Single positivity conditions for spinless fermions on a graph of seven sites and nine bonds

The c are fermion operators, and n = c†c. There are N particles. Enclose the lowest eigenvalue E₀ of
  (a) H = 3n₁n₂ + 3n₂n₃ + 3n₂n₄ + 3n₂n₅ + 3n₃n₄ + 3n₃n₅ + 3n₄n₅ + 3n₄n₆ + 3n₅n₇ + (c†₁c₂ + c†₂c₃ + c†₂c₄ + c†₂c₅ + c†₃c₄ + c†₃c₅ + c†₄c₅ + c†₄c₆ + c†₅c₇ + h.c.); N = 2
  (b) H = 4n₁n₂ + 2n₂n₃ + 2n₂n₄ + 2n₂n₅ + 2n₃n₄ + 2n₃n₅ + 2n₄n₅ + 4n₄n₆ + 4n₅n₇ + (c†₁c₂ + c†₂c₃ + c†₂c₄ + c†₂c₅ + c†₃c₄ + c†₃c₅ + c†₄c₅ + c†₄c₆ + c†₅c₇ + h.c.); N = 5

Bounds are rounded outwards (lower ones down, upper ones up). Percentages come from the rounded numbers as printed.

(a) H is unchanged by complex conjugation and the site permutations (1 6 7)(2 4 5) and (1 6)(2 4). Average the ground state over the group that these generate, and write ≃ between operators that then have equal means. Then H ≃ 6c†₁c₂ + 6c†₂c₃ + 6c†₂c₄ + 9n₁n₂ + 9n₂n₃ + 9n₂n₄. The aim is to write this as a constant plus positive multiples of operators P with ⟨P⟩ ≥ 0. Below, |A|² is A†A. The standard conditions D, Q and G are A†A for A made of cc, c†c† and c†c, while T1 and T2 are A†A + AA† for ccc and c†cc.

With inequalities on single sites and bonds, the operators are
  P₁ = 2 − Σn ≃ 2 − 3n₁ − 3n₂ − n₃ (mean 0)
  P₂ = n₁n₂ (D)
  P₃ = |3n₁(1 − n₂) + c†₁c₂|² = 9n₁ + n₂ − 10n₁n₂ + (3c†₁c₂ + h.c.) ≃ 9n₁ + n₂ + 6c†₁c₂ − 10n₁n₂
  P₄ = n₂n₃ (D)
  P₅ = |n₂(1 − n₃) + c†₂c₃|² = n₂ + n₃ − 2n₂n₃ + (c†₂c₃ + h.c.) ≃ n₂ + n₃ + 2c†₂c₃ − 2n₂n₃
  P₆ = n₂n₄ (D)
  P₇ = (1 − n₂)(1 − n₄) = 1 − n₂ − n₄ + n₂n₄ ≃ 1 − 2n₂ + n₂n₄ (Q)
  P₈ = |n₂(1 − n₄) + c†₂c₄|² = n₂ + n₄ − 2n₂n₄ + (c†₂c₄ + h.c.) ≃ 2n₂ + 2c†₂c₄ − 2n₂n₄
Then 2H ≃ 6P₁ + 38P₂ + 2P₃ + 30P₄ + 6P₅ + 29P₆ + P₇ + 6P₈ − 13, so E₀ ≥ −13/2 = −6.5.

Allowing triangles and tetrahedra too, the new operators are
  P₉ = n₃
  P₁₀ = |n₁(1 − n₂) + c†₁c₂|² = n₁ + n₂ − 2n₁n₂ + (c†₁c₂ + h.c.) ≃ n₁ + n₂ + 2c†₁c₂ − 2n₁n₂
  P₁₁ = |c₂ + c₃ + c₄ + c₅|² = n₂ + n₃ + n₄ + n₅ + (c†₂c₃ + c†₂c₄ + c†₂c₅ + c†₃c₄ + c†₃c₅ + c†₄c₅ + h.c.) ≃ 3n₂ + n₃ + 6c†₂c₃ + 6c†₂c₄
  P₁₂ = (n₂ + n₃ + n₄ + n₅ − 1)(n₂ + n₃ + n₄ + n₅ − 2) = 2 − 2n₂ − 2n₃ − 2n₄ − 2n₅ + 2n₂n₃ + 2n₂n₄ + 2n₂n₅ + 2n₃n₄ + 2n₃n₅ + 2n₄n₅ ≃ 2 − 6n₂ − 2n₃ + 6n₂n₃ + 6n₂n₄ (consecutive integers)
Then 2H ≃ 2P₁ + 30P₂ + 12P₄ + 12P₆ + 2P₉ + 6P₁₀ + 2P₁₁ + P₁₂ − 6, so E₀ ≥ −3.

For an upper bound, fill the orthogonal orbitals (−1, 1, 0, −2, 1, 2, −1) and (−1, 1, 0, 0, −1, 0, 1). Then γᵢⱼ = ⟨c†ᵢcⱼ⟩ is the sum of vᵢvⱼ/|v|² over the orbitals v, so γ₁₁ = γ₂₂ = γ₄₄ = γ₅₅ = γ₆₆ = γ₇₇ = 1/3, γ₃₃ = γ₂₃ = γ₃₄ = γ₃₅ = 0, γ₁₂ = γ₄₆ = γ₅₇ = −1/3, γ₂₄ = γ₂₅ = γ₄₅ = −1/6. By Wick's theorem, ⟨nᵢnⱼ⟩ = γᵢᵢγⱼⱼ − γᵢⱼ², so ⟨n₁n₂⟩ = ⟨n₂n₃⟩ = ⟨n₃n₄⟩ = ⟨n₃n₅⟩ = ⟨n₄n₆⟩ = ⟨n₅n₇⟩ = 0, ⟨n₂n₄⟩ = ⟨n₂n₅⟩ = ⟨n₄n₅⟩ = 1/12. This gives 6·(−1/3) + 6·(−1/6) = −3 from the hopping and 9·(1/12) = 3/4 from the interaction. So ⟨H⟩ = −9/4 = −2.25.

Hence −3 ≤ E₀ ≤ −2.25, a gap of 25% of the energy that the trial state gains by hopping (3). Numerically (uncertified) E₀ ≈ −2.4142, so the lower bound has 78% of the slack.

(b) Average as before. Then H ≃ 6c†₁c₂ + 6c†₂c₃ + 6c†₂c₄ + 12n₁n₂ + 6n₂n₃ + 6n₂n₄.

With inequalities on single sites and bonds, the operators are
  P₁ = Σn − 5 ≃ −5 + 3n₁ + 3n₂ + n₃ (mean 0)
  P₂ = (1 − n₁)(1 − n₂) = 1 − n₁ − n₂ + n₁n₂ (Q)
  P₃ = |n₁(1 − n₂) + 5c†₁c₂|² = n₁ + 25n₂ − 26n₁n₂ + (5c†₁c₂ + h.c.) ≃ n₁ + 25n₂ + 10c†₁c₂ − 26n₁n₂
  P₄ = (1 − n₂)(1 − n₃) = 1 − n₂ − n₃ + n₂n₃ (Q)
  P₅ = |n₂(1 − n₃) + c†₂c₃|² = n₂ + n₃ − 2n₂n₃ + (c†₂c₃ + h.c.) ≃ n₂ + n₃ + 2c†₂c₃ − 2n₂n₃
  P₆ = n₂n₄ (D)
  P₇ = (1 − n₂)(1 − n₄) = 1 − n₂ − n₄ + n₂n₄ ≃ 1 − 2n₂ + n₂n₄ (Q)
  P₈ = |n₂(1 − n₄) + c†₂c₄|² = n₂ + n₄ − 2n₂n₄ + (c†₂c₄ + h.c.) ≃ 2n₂ + 2c†₂c₄ − 2n₂n₄
Then 10H ≃ 90P₁ + 276P₂ + 6P₃ + 120P₄ + 30P₅ + 63P₆ + 57P₇ + 30P₈ − 3, so E₀ ≥ −3/10 = −0.3.

Allowing triangles and tetrahedra too, the new operators are
  P₉ = |n₁(1 − n₂) + 3c†₁c₂|² = n₁ + 9n₂ − 10n₁n₂ + (3c†₁c₂ + h.c.) ≃ n₁ + 9n₂ + 6c†₁c₂ − 10n₁n₂
  P₁₀ = |5n₂(1 − n₃) + c†₂c₃|² = 25n₂ + n₃ − 26n₂n₃ + (5c†₂c₃ + h.c.) ≃ 25n₂ + n₃ + 10c†₂c₃ − 26n₂n₃
  P₁₁ = |c₂ + c₃ + c₄ + c₅|² = n₂ + n₃ + n₄ + n₅ + (c†₂c₃ + c†₂c₄ + c†₂c₅ + c†₃c₄ + c†₃c₅ + c†₄c₅ + h.c.) ≃ 3n₂ + n₃ + 6c†₂c₃ + 6c†₂c₄
  P₁₂ = (n₂ + n₃ + n₄ + n₅ − 2)(n₂ + n₃ + n₄ + n₅ − 3) = 6 − 4n₂ − 4n₃ − 4n₄ − 4n₅ + 2n₂n₃ + 2n₂n₄ + 2n₂n₅ + 2n₃n₄ + 2n₃n₅ + 2n₄n₅ ≃ 6 − 12n₂ − 4n₃ + 6n₂n₃ + 6n₂n₄ (consecutive integers)
  P₁₃ = |c₂ + c₄ + c₅|² = n₂ + n₄ + n₅ + (c†₂c₄ + c†₂c₅ + c†₄c₅ + h.c.) ≃ 3n₂ + 6c†₂c₄
Then 55H ≃ 405P₁ + 1266P₂ + 6P₃ + 234P₄ + 45P₉ + 9P₁₀ + 40P₁₁ + 55P₁₂ + 15P₁₃ + 195, so E₀ ≥ 39/11 ≥ 3.5454.

For an upper bound, take the product (unnormalized; a ket lists its sites' occupations, and its own creation operators stand in the order of those sites):
  |11110⟩ − 5|11101⟩ + 2|11011⟩ − 5|10111⟩ + |01111⟩ on sites 1, 2, 3, 5 and 7, with ⟨c†₁c₂⟩ = ⟨c†₅c₇⟩ = −5/56, ⟨c†₂c₃⟩ = ⟨c†₃c₅⟩ = −5/28, ⟨c†₂c₅⟩ = −25/56, ⟨n₁n₂⟩ = ⟨n₅n₇⟩ = 15/28, ⟨n₂n₃⟩ = ⟨n₃n₅⟩ = 27/56, ⟨n₂⟩ = ⟨n₅⟩ = 31/56, ⟨n₂n₅⟩ = 3/28, ⟨n₃⟩ = 13/14
  |10⟩ − 4|01⟩ on sites 4 and 6, with ⟨c†₄c₆⟩ = −4/17, ⟨n₄⟩ = 1/17, ⟨n₄n₆⟩ = 0
The blocks are created one after another. Between two of them, hopping has mean 0, and densities are independent. This gives 4·(−5/56) + 4·(−5/28) + 2·(−25/56) + 2·(−4/17) = −1159/476 from the hopping and 8·(15/28) + 4·(27/56) + 2·(31/56)·(1/17) + 2·(3/28) + 2·(13/14)·(1/17) + 2·(1/17)·(31/56) = 1587/238 from the interaction. So ⟨H⟩ = 2015/476 ≤ 4.2332.

Hence 3.5454 ≤ E₀ ≤ 4.2332, a gap of 28% of the energy that the trial state gains by hopping (2.435). Numerically E₀ ≈ 4.1092, so the lower bound has 82% of the slack.